Bounds on the barrier to linearity of triplet GaH₂⁻

GaH₂⁻ lies in the yz plane, with z pointing from Ga along the bisector of its two equal bonds. The geometries, and the symmetries whose lowest states are wanted, are (each labelled in its own group):
∠HGaH | Ga–H | state | configuration
119° | 1.62 Å | ³B₁ in C₂v | 8a₁² 4b₂² 9a₁¹ 4b₁¹
160° | 1.57 Å | ³B₁ in C₂v | 8a₁² 4b₂² 9a₁¹ 4b₁¹
180° | 1.54 Å | ³B₂g in D₂h | 6ag² 3b₂u² 3b₁u¹ 3b₃u¹

At each geometry Ĥ is the Coulomb Hamiltonian of 6 electrons (28 more are frozen) in 6 orbitals: the highest occupied orbitals of restricted Hartree–Fock in aug-cc-pVDZ, and the virtual combinations that complete the STO-3G space by largest overlap. Its rounded integrals define a finite-basis problem, not the continuum one. Bound the energy differences, in mEh, from k Lanczos steps on each Hartree–Fock (HF) determinant. Bounds are rounded outwards. Widths are taken from the printed bounds; other table entries, intermediate steps and diagnostics use unrounded values.

As exceptions, Ritz differences, bounds on differences and percentages based on them come from bounds that are already rounded. The percentage after “at least” is rounded down.

Count each spectrum from its own HF energy (−1924.326 Eh at 119°), so that the first Lanczos element is a₁ = 0. Later diagonal elements are a_k, and off-diagonal ones b_k. β is the second level rounded down, proved by an untimed Cholesky factorization of the whole matrix with its lowest state lifted. Percentages are the largest uncertified weights of excitations.
∠HGaH | HF energy | states | second level | β | largest part of b₁² | b₁ | a₂ | b₂
119° | 0 | 51 | 76% 8a₁ → 9a₁ | 268 | 23% 8a₁ 4b₂ → 10a₁ 5b₂ | 158.32 | 1090.37 | 280.18
160° | 20.64449 | 51 | 86% 9a₁ → 10a₁ | 184 | 28% 8a₁ 4b₂ → 10a₁ 5b₂ | 165.52 | 1106.74 | 363.18
180° | 35.10901 | 27 | 90% 6ag → 7ag | 399 | 35% 6ag 3b₂u → 7ag 4b₂u | 178.18 | 1072.64 | 417.91

The lowest Ritz value U is an upper bound, and Temple's U − σ²/(β − U) a lower one. Lehmann's, the best from the same moments, is the lowest level after adding the diagonal element that makes β an eigenvalue. Take k = 2. At 119°, U = 1090.37/2 − √(1090.37²/4 + 158.32²) ≈ −22.52, with the residual σ = 280.18×22.52/√(158.32² + 22.52²) = 39.46, so Temple gives −22.52 − 39.46²/290.52 ≈ −27.9. Lehmann's extra element is 268 + 280.18²/(1090.37 − 268 + 158.32²/268) = 353.7, which gives −27.5. At 180°, U = 1072.64/2 − √(1072.64²/4 + 178.18²) ≈ −28.82, with the residual σ = 417.91×28.82/√(178.18² + 28.82²) = 66.73, so Temple gives −28.82 − 66.73²/427.82 ≈ −39.3. Lehmann's extra element is 399 + 417.91²/(1072.64 − 399 + 178.18²/399) = 630.9, which gives −37.5.

To enclose the difference between 180° and 119° (uncertified, 25.59), start from that of the HF energies, add a bound on the first one's correlation energy, and subtract the opposite bound on the second's. The correlation energies shown use Lehmann's bound:
k | ms | correlation, 119° | correlation, 180° | Ritz difference (no bound) | Temple | Lehmann | width/difference
1 | 0.1 | [−93.6, 0] | [−79.6, 0] | 35.1 | [−44.5, 128.8] | [−44.5, 128.8] | 6.8
2 | 0.2 | [−27.5, −22.5] | [−37.5, −28.8] | 28.8 | [18.3, 34.3] | [20.1, 33.9] | 0.54
3 | 0.2 | [−24.33, −23.59] | [−34.0, −32.1] | 26.60 | [23.69, 27.51] | [24.69, 27.34] | 0.10
4 | 0.3 | [−23.95, −23.80] | [−33.49, −33.09] | 25.82 | [25.09, 26.02] | [25.41, 25.97] | 0.022
6 | 0.4 | [−23.880, −23.871] | [−33.395, −33.387] | 25.59 | [25.582, 25.609] | [25.585, 25.603] | 0.00070

Against the uncertified −23.877 and −33.392, the printed upper bounds at k = 4 are off by 0.077 and 0.302, which cancel to 0.225 in their difference. In the enclosure they add, along with Lehmann's 0.073 and 0.098, to 0.55 before its own rounding. The first row to prove that 180° lies above 119° is k = 2. Correlation within this space lowers the difference by at least 27%.

∠HGaH | largest weights (uncertified) | correlation, k = 6 | above 119° | kJ/mol | CCSD(T), kJ/mol
119° | 98% ROHF | [−23.880, −23.871] | 0 | 0 | 0
160° | 97% ROHF | [−26.772, −26.740] | [17.743, 17.785] | [46.58, 46.70] | 44.9
180° | 96% ROHF and 1.3% 3b₂u² → 7ag² | [−33.395, −33.387] | [25.585, 25.603] | [67.17, 67.23] | 69.2

No other symmetry of the same spin in this space falls below these bounds. So in this model any path from 119° through the 180° geometry climbs at least 67.17 kJ/mol; other paths are not bounded. The last column, uncertified, correlates the valence electrons in all of aug-cc-pVDZ. It puts 180° 3.0% above the middle of its interval.